Building the Kantorovich potential of three atoms on 10 sites of a triangular lattice

A finite lattice model has three atoms, at most one per site. Along two unit vectors at 60°, the sites are A (3,0), B (1,1), C (2,1), D (3,1), E (4,1), F (1,2), G (2,2), H (3,2), J (0,3), K (1,3):

     A
  B C D E
   F G H
  J K

The soft-core pair energy 100/(1 + r⁶/64) is rounded to w = 98, 70, 50, 16, 8, 4 at squared distances r² = 1, 3, 4, 7, 9, 12. The mean occupations are ρ = A 0.2, B 0.1, C 0.2, D 0.4, E 0.4, F 0.2, G 0.3, H 0.9, J 0.1, K 0.2. A plan is a mixture of configurations (lists of occupied sites) with these means, and V is the least mean repulsion of any plan. No quantum state with these occupations has less.

The pair energies are
   B  C  D  E  F  G  H  J  K
A 70 98 98 70 50 70 50  8 16
B    98 50  8 98 70 16 70 50
C       98 50 98 98 70 50 70
D          98 70 98 98 16 50
E             16 70 98  4 16
F                98 50 98 98
G                   98 70 98
H                      16 70
J                         98

Given any potential u on the sites, call a configuration's repulsion minus its sum of u its net energy. If c is the lowest of the 120 net energies, averaging gives V ≥ c + Σ u_i ρ_i. Start from the Fermi–Amaldi potential, 2/3 of Σ_{j≠i} w_ij ρ_j, rounded: u = A 116, B 86, C 146, D 151, E 120, F 118, G 161, H 106, J 67, K 114. The lowest is AEK, with c = 102 − 116 − 120 − 114 = −248, so V ≥ −248 + 366.2 = 118.2.

If every lowest configuration has at most k atoms in a set S, but ρ(S) > k, raising u on S by δ gains δ(ρ(S) − k), until a fuller configuration ties. Each step scans many sets for an S with a large gain. It lists the configurations that are lowest, then one that ties with them soonest and its present net energy.
1. S = ABCDFGH has ρ = 2.3 but gets 1 from AEK. CEF has 2 there, at 164 − 146 − 120 − 118 = −220, so δ = 28. Now u = (144, 114, 174, 179, 120, 146, 189, 134, 67, 114), c = −276, V ≥ 154.6.
2. S = DEH has ρ = 1.7 but gets 1 from AEK, CEF. BDH has 2 there, at 164 − 114 − 179 − 134 = −263, so δ = 13. Now u = (144, 114, 174, 192, 133, 146, 189, 147, 67, 114), c = −289, V ≥ 163.7.
3. S = GHK has ρ = 1.4 but gets at most 1 from AEK, BDH, CEF. AHK has 2 there, at 136 − 144 − 147 − 114 = −269, so δ = 20. Now u = (144, 114, 174, 192, 133, 146, 209, 167, 67, 134), c = −309, V ≥ 171.7.
4. S = EH has ρ = 1.3 but gets 1 from AEK, AHK, BDH. BEH has 2 there, at 122 − 114 − 133 − 167 = −292, so δ = 17. Now u = (144, 114, 174, 192, 150, 146, 209, 184, 67, 134), c = −326, V ≥ 176.8.
5. S = CDFGHK has ρ = 2.2 but gets at most 2 from AEK, AHK, BDH, BEH. DFH has 3 there, at 218 − 192 − 146 − 184 = −304, so δ = 22. Now u = (144, 114, 196, 214, 150, 168, 231, 206, 67, 156), c = −370, V ≥ 181.2.
6. S = EHJ has ρ = 1.4 but gets 1 from AHK, BDH, DFH. EFH has 2 there, at 164 − 150 − 168 − 206 = −360, so δ = 10. Now u = (144, 114, 196, 214, 160, 168, 231, 216, 77, 156), c = −380, V ≥ 185.2.
7. S = DEGHK has ρ = 2.2 but gets 2 from AHK, BDH, DFH, EFH. DHK has 3 there, at 218 − 214 − 216 − 156 = −368, so δ = 12. Now u = (144, 114, 196, 226, 172, 168, 243, 228, 77, 168), c = −404, V ≥ 187.6.
8. S = ACDEH has ρ = 2.1 but gets 2 from AHK, BDH, DFH, DHK, EFH. CDH has 3 there, at 266 − 196 − 226 − 228 = −384, so δ = 20. Now u = (164, 114, 216, 246, 192, 168, 243, 248, 77, 168), c = −444, V ≥ 189.6.
9. S = ABCEGJ has ρ = 1.3 but gets at most 1 from AHK, BDH, CDH, DFH, DHK, EFH. CGH has 2 there, at 266 − 216 − 243 − 248 = −441, so δ = 3. Now u = (167, 117, 219, 246, 195, 168, 246, 248, 80, 168), c = −447, V ≥ 190.5.
10. S = ADEGJ has ρ = 1.4 but gets 1 from AHK, BDH, CDH, CGH, EFH. DGH has 2 there, at 294 − 246 − 246 − 248 = −446, so δ = 1. Now u = (168, 117, 219, 247, 196, 168, 247, 248, 81, 168), c = −448, V ≥ 190.9.
11. S = ABEGJ has ρ = 1.1 but gets at most 1 from AHK, BDH, CDH, CGH, DGH, EFH. AGH has 2 there, at 218 − 168 − 247 − 248 = −445, so δ = 3. Now u = (171, 120, 219, 247, 199, 168, 250, 248, 84, 168), c = −451, V ≥ 191.2.
12. S = ACDEHJ has ρ = 2.2 but gets 2 from AGH, AHK, BDH, CGH, DGH, EFH. DHJ has 3 there, at 130 − 247 − 248 − 84 = −449, so δ = 2. Now u = (173, 120, 221, 249, 201, 168, 250, 250, 86, 168), c = −455, V ≥ 191.6.
13. S = ACDE has ρ = 1.2 but gets 1 from AGH, AHK, BDH, CGH, DGH, DHJ, EFH. CDH has 2 there, at 266 − 221 − 249 − 250 = −454, so δ = 1. Now u = (174, 120, 222, 250, 202, 168, 250, 250, 86, 168), c = −456, V ≥ 191.8.

The lowest configurations can now be mixed into ρ, and such a plan attains the bound:
probability | configuration | repulsion | sum of u
0.2 | EFH | 16 + 98 + 50 = 164 | 620
0.1 | AGH | 70 + 50 + 98 = 218 | 674
0.1 | AHK | 50 + 16 + 70 = 136 | 592
0.1 | BDH | 50 + 16 + 98 = 164 | 620
0.1 | CEH | 50 + 70 + 98 = 218 | 674
0.1 | CGH | 98 + 70 + 98 = 266 | 722
0.1 | DEK | 98 + 50 + 16 = 164 | 620
0.1 | DGH | 98 + 98 + 98 = 294 | 750
0.1 | DHJ | 98 + 16 + 16 = 130 | 586
Hence V = 0.2·164 + 0.1·218 + 0.1·136 + 0.1·164 + 0.1·218 + 0.1·266 + 0.1·164 + 0.1·294 + 0.1·130 = 191.8, which is 83.04 below the mean field, Σ_{i<j} w_ij ρ_i ρ_j = 274.84. Relative to that 83.04, the gap was 89% initially, 24% after step 3, 5.1% after step 7, 1.1% after step 10 and 0.24% after step 12.

Other starting points would have given:
trial potential | u, rounded | lowest | V ≥ | gap
zero | 0, 0, 0, 0, 0, 0, 0, 0, 0, 0 | AHJ, BEK | 74 | 142%
the Hartree potential Σ_{j≠i} w_ij ρ_j | 174, 129, 220, 227, 180, 178, 242, 159, 101, 170 | CEK | 115.9 | 91%
the potential of ρ less the one unit of charge nearest the site (its own first) | 101, 55, 141, 168, 121, 99, 174, 149, 29, 98 | CEK | 174.1 | 21%